CH₃⁸⁺ as a centred triangle, lowest π state: a lower bound from the local energy of a combination of Slater functions

An electron moves around these fixed nuclei, with positions (x, y, z) in bohr:
  1: charge 6 at (0, 0, 0)
  2: charge 1 at (1.2, 0, 0)
  3: charge 1 at (−0.6, 1.04, 0)
  4: charge 1 at (−0.6, −1.04, 0)
E is the lowest level that is odd in z. In atomic units, without the constant repulsion between the nuclei, H = −∇²/2 + V, where V is the sum over the nuclei of −(charge)/(distance from the nucleus). The lowest such state is χ = z times a positive function, as it has no nodes beyond those that its symmetry forces. Since ∇²χ = 0, ∇²(χf) = χΔf, where Δf = ∇²f + 2∇χ·∇f/χ.
A variational calculation with many Gaussians gives E ≈ −6.740 (computed). The task is to prove a lower bound without a basis set.

Terms that are alike share a coefficient, and are written as sums:
  Σ is over all the nuclei
  Σ_A is over nucleus 1
  Σ_B is over nuclei 2, 3 and 4
  Σ_K is over the pairs (1, 2), (1, 3) and (1, 4), 1.2 apart
Inside a sum, a is the electron's distance from the first nucleus and b from the second. So |∇a| = 1 and Δa = 4/a, and c = ∇a·∇b is the cosine of the angle between the directions to the two nuclei. Also r² = x² + y² + z².

For a positive function P, which may have cusps but no kink across a surface, the local energy of φ = χP is
  W = Hφ/φ = V − ΔP/(2P).
For any state ψ of this symmetry, integration by parts gives ⟨ψ|H − W|ψ⟩ = ∫|∇ψ − ψ∇φ/φ|²/2 ≥ 0, so E ≥ inf W (Barta's inequality). If P is a linear combination of fixed functions, W ≥ a given bound is one linear constraint on the coefficients for each point, so the best bound comes from linear programs, and needs no integrals. Only a few constraints are active. Adding a multiple of f to P changes W at the rate ((V − W)f − Δf/2)/P. The sum of these rates, weighted by the active constraints' Lagrange multipliers, is the rate at which the best bound starts to change, so it gives the coefficient's sign. The exception is an f that outgrows P far away, as a negative coefficient would then make P negative. Limits are for ε → 0⁺. Where W diverges, the constraint is that its leading coefficient is not negative, and the rates are those of that coefficient. The rates use the printed coefficients. Multipliers and optimized values are only computed. The multipliers add up to 1, apart from those where W diverges, and negligible ones are left out. “Proved” means that P > 0 and W ≥ the bound were verified for all configurations by interval arithmetic on boxes, with 1/r as a coordinate far away, and with each pole bounded through its coefficient. Proved bounds are rounded down, and the gaps and their percentages come from the bounds and E as printed.

Far away, W tends to −k²/2 if P falls off as exp(−kr), so the bound can only approach E if k ≤ √(−2E) ≈ 3.67. Start with equal orbitals on all the nuclei, P = Σ(exp(−3.2a)). At a nucleus, W has a pole with coefficient 6.4/P minus the charge. For one nucleus of each kind:
  nucleus 1: P ≈ 1.064, coefficient 0.015
  nucleus 2: P ≈ 1.024, coefficient 5.250
No pole is negative, and E ≥ −9.1 is proved, which leaves a gap of 2.4 to the computed E. W is lowest at (0.4, 0, 0), 0.40 from nucleus 1, which is constraint (1).

Each new term comes from a scan of simple ones, with exponents and constants sized from the variational calculation. Every candidate in turn is added, with all the coefficients roughly optimized, and is set aside if that fails or makes them very large. One of the rest is picked by how close its bound comes to the computed E, with a penalty for a long formula. The other candidates shown are sampled afterwards, favouring those that gain, but leaving out any that beat it or nearly tie. Pairs of the candidates shown are tried too, though some may be skipped. A pair is kept only if it looks clearly better than those tried that include the term picked and have no tiny coefficient. The search also tries dropping a term that it added earlier. These tries are reported only when they are adopted.

Round 1. About 55 candidates are tried for a term βf, including these:
  f = Σ_K((a + b) exp(−1.6a − 1.6b)), Δf = Σ_K((4/a − 6.4(a + b)/a + 4/b − 6.4(a + b)/b − 6.4(1 + c) + 5.12(1 + c)(a + b)) exp(−1.6a − 1.6b)). It outgrows P far away, so β ≥ 0.
  f = exp(−6√(0.5 + r²)), Δf = (36r²/(0.5 + r²) + 6r²/((0.5 + r²)√(0.5 + r²)) − 30/√(0.5 + r²)) exp(−6√(0.5 + r²)).
  f = Σ_K(exp(−1.6a − 1.6b)/(a + b)), Δf = Σ_K((−6.4/(a(a + b)) − 6.4/(b(a + b)) + 5.12(1 + c)/(a + b) − 4/(a(a + b)²) − 4/(b(a + b)²) + 6.4(1 + c)/(a + b)² + 4(1 + c)/(a + b)³) exp(−1.6a − 1.6b)).
  f = Σ_K((a² − b²) exp(−6a)), Δf = Σ_K((−48a + 24b²/a + 36a² − 36b² + 24bc) exp(−6a)).
  f = Σ_A(exp(−3.2a)), Δf = Σ_A((10.24 − 12.8/a) exp(−3.2a)).
  f = Σ_K(exp(−2.56a − 0.64b)), Δf = Σ_K((−10.24/a − 2.56/b + 0.4096(17 + 8c)) exp(−2.56a − 0.64b)).
With all the coefficients optimized again:
  f | rate at (1) | best β | bound
  Σ_K((a + b) exp(−1.6a − 1.6b)) | −3.0 | no gain (meaning under about 1% of what is left to gain)
  exp(−6√(0.5 + r²)) | 0.093 | no gain
  Σ_K(exp(−1.6a − 1.6b)/(a + b)) | 2.6 | 0.028 | −8.96
  Σ_K((a² − b²) exp(−6a)) | −3.5 | −0.22 | −8.72
  Σ_A(exp(−3.2a)) | 1.7 | 11 | −7.43
  Σ_K(exp(−2.56a − 0.64b)) | 2.6 | 0.0096 | −9.00
Keep Σ_A(exp(−3.2a)), so that P = Σ(exp(−3.2a)) + β Σ_A(exp(−3.2a)).
With β = 10, E ≥ −7.43 is proved, which leaves a gap of 0.69.
At the optimum, the active constraint is:
  (1) (0.6, 0, 0), 0.60 from nuclei 1 and 2: multiplier 1

Round 2. About 55 candidates are tried for a term γf, including these:
  f = Σ_K(exp(−3a − 3b)), Δf = Σ_K((−12/a − 12/b + 18 + 18c) exp(−3a − 3b)).
  f = Σ_A(a² exp(−3.2a)), Δf = Σ_A((10 − 25.6a + 10.24a²) exp(−3.2a)). It outgrows P far away, so γ ≥ 0.
  f = Σ_A(a exp(−10a)), Δf = Σ_A((4/a − 60 + 100a) exp(−10a)).
  f = Σ_K((a − b)² exp(−1.6a − 1.6b)), Δf = Σ_K((8(a − b)/a − 6.4(a − b)²/a − 8(a − b)/b − 6.4(a − b)²/b + 4(1 − c) + 5.12(1 + c)(a − b)²) exp(−1.6a − 1.6b)).
  f = Σ_B(a exp(−3.2a)), Δf = Σ_B((4/a − 19.2 + 10.24a) exp(−3.2a)). It outgrows P far away, so γ ≥ 0.
  f = Σ_K(ab exp(−3a − 3b)), Δf = Σ_K((4a/b + 4b/a − 6a(3 + c) − 6b(3 + c) + 2c + 18ab(1 + c)) exp(−3a − 3b)).
With all the coefficients optimized again:
  f | rate at (1) | best γ | bound
  Σ_K(exp(−3a − 3b)) | 0.21 | 30 | −7.08
  Σ_A(a² exp(−3.2a)) | −0.095 | no gain
  Σ_A(a exp(−10a)) | −0.0093 | −13 | −7.32
  Σ_K((a − b)² exp(−1.6a − 1.6b)) | −0.30 | −3.0 | −6.96
  Σ_B(a exp(−3.2a)) | −0.068 | no gain
  Σ_K(ab exp(−3a − 3b)) | 0.030 | 56 | −6.99
Keep Σ_K((a − b)² exp(−1.6a − 1.6b)), so that P = Σ(exp(−3.2a)) + β Σ_A(exp(−3.2a)) + γ Σ_K((a − b)² exp(−1.6a − 1.6b)).
With γ = −3 and β = 19, E ≥ −6.96 is proved, which leaves a gap of 0.22.
At the optimum, the active constraints are:
  (1) (0.3, 0.5, 0), 0.58 from nucleus 1: multiplier 0.96
  (2) (0.9, 0, 0), 0.30 from nucleus 2: multiplier 0.04

Round 3. So far k = 3.2. Try other values in P = Σ(exp(−ka)) + β Σ_A(exp(−ka)) + γ Σ_K((a − b)² exp(−0.5ka − 0.5kb)), optimizing the coefficients for each:
  k = 2.6: −14.525
  k = 2.9: set aside (meaning that the optimization failed, or made a coefficient far larger)
  k = 3.1: −7.046
  k = 3.2: −6.956
  k = 3.4: −6.982
  k = 3.6: −7.270
So k stays at 3.2.

Round 4. About 50 candidates are tried for a term δf, including these:
  f = Σ_K((b² − a²) exp(−10b)), Δf = Σ_K((40a²/b − 80b − 100a² + 40ac + 100b²) exp(−10b)).
  f = Σ_K(b² exp(−3.2a)), Δf = Σ_K((10 − 12.8b²/a + 10.24b² − 12.8bc) exp(−3.2a)). It outgrows P far away, so δ ≥ 0.
  f = exp(−6√(1 + r²)), Δf = (36r²/(1 + r²) + 6r²/((1 + r²)√(1 + r²)) − 30/√(1 + r²)) exp(−6√(1 + r²)).
  f = Σ_K((a² − b²) exp(−6a)).
With all the coefficients optimized again:
  f | rates at (1), (2) | weighted sum | best δ | bound
  Σ_K((b² − a²) exp(−10b)) | −0.00012, 0.58 | 0.023 | no gain
  Σ_K(b² exp(−3.2a)) | −0.19, −0.55 | −0.20 | no gain
  exp(−6√(1 + r²)) | 0.00062, −0.00051 | 0.00057 | 210 | −6.853
  Σ_K((a² − b²) exp(−6a)) | 0.14, 0.13 | 0.14 | 0.28 | −6.923
Keep exp(−6√(1 + r²)), so that P = Σ(exp(−3.2a)) + β Σ_A(exp(−3.2a)) + γ Σ_K((a − b)² exp(−1.6a − 1.6b)) + δ exp(−6√(1 + r²)).
With δ = 200, γ = −2.5 and β = 17.8, E ≥ −6.857 is proved, which leaves a gap of 0.12.
At the optimum, the active constraints are:
  (1) (0.3, 0.3, 0), 0.42 from nucleus 1: multiplier 0.81
  (2) (0.76, 0, 0), 0.44 from nucleus 2: multiplier 0.19

Round 5. About 50 candidates are tried for a term ηf, including these:
  f = Σ_K((b² − a²) exp(−6b)), Δf = Σ_K((24a²/b − 48b − 36a² + 24ac + 36b²) exp(−6b)).
  f = r² exp(−3.2√(0.5 + r²)), Δf = (10 + 10.24r⁴/(0.5 + r²) + 3.2r⁴/((0.5 + r²)√(0.5 + r²)) − 28.8r²/√(0.5 + r²)) exp(−3.2√(0.5 + r²)). It outgrows P far away, so η ≥ 0.
  f = Σ_K((a + b)² exp(−1.6a − 1.6b)), Δf = Σ_K((8(a + b)/a − 6.4(a + b)²/a + 8(a + b)/b − 6.4(a + b)²/b + 4(1 + c) − 12.8(1 + c)(a + b) + 5.12(1 + c)(a + b)²) exp(−1.6a − 1.6b)). It outgrows P far away, so η ≥ 0.
  f = Σ_K(exp(−3.2a)/(2 + b)), Δf = Σ_K((−12.8/(a(2 + b)) + 10.24/(2 + b) − 4/(b(2 + b)²) + 6.4c/(2 + b)² + 2/(2 + b)³) exp(−3.2a)).
  f = Σ_A(a exp(−3.2a)), Δf = Σ_A((4/a − 19.2 + 10.24a) exp(−3.2a)). It outgrows P far away, so η ≥ 0.
One more from the sample is left out, because its weighted sum of rates is unreliable.
With all the coefficients optimized again:
  f | rates at (1), (2) | weighted sum | best η | bound
  Σ_K((b² − a²) exp(−6b)) | 0.000097, 0.47 | 0.089 | 0.12 | −6.844
  r² exp(−3.2√(0.5 + r²)) | −0.058, −0.031 | −0.053 | no gain
  Σ_K((a + b)² exp(−1.6a − 1.6b)) | −0.83, −0.80 | −0.82 | no gain
  Σ_K(exp(−3.2a)/(2 + b)) | 0.023, −0.0058 | 0.018 | 4.3 | −6.798
  Σ_A(a exp(−3.2a)) | −0.076, −0.015 | −0.064 | no gain
Keep Σ_K(exp(−3.2a)/(2 + b)), so that P = Σ(exp(−3.2a)) + β Σ_A(exp(−3.2a)) + γ Σ_K((a − b)² exp(−1.6a − 1.6b)) + δ exp(−6√(1 + r²)) + η Σ_K(exp(−3.2a)/(2 + b)).
With η = 4.3, δ = 220, γ = −3.06 and β = 15, E ≥ −6.799 is proved, which leaves a gap of 0.059.

In all, P = Σ(exp(−3.2a)) + 15 Σ_A(exp(−3.2a)) − 3.06 Σ_K((a − b)² exp(−1.6a − 1.6b)) + 220 exp(−6√(1 + r²)) + 4.3 Σ_K(exp(−3.2a)/(2 + b))
gives E ≥ −6.799. The gap is 0.88% of the binding energy, −E.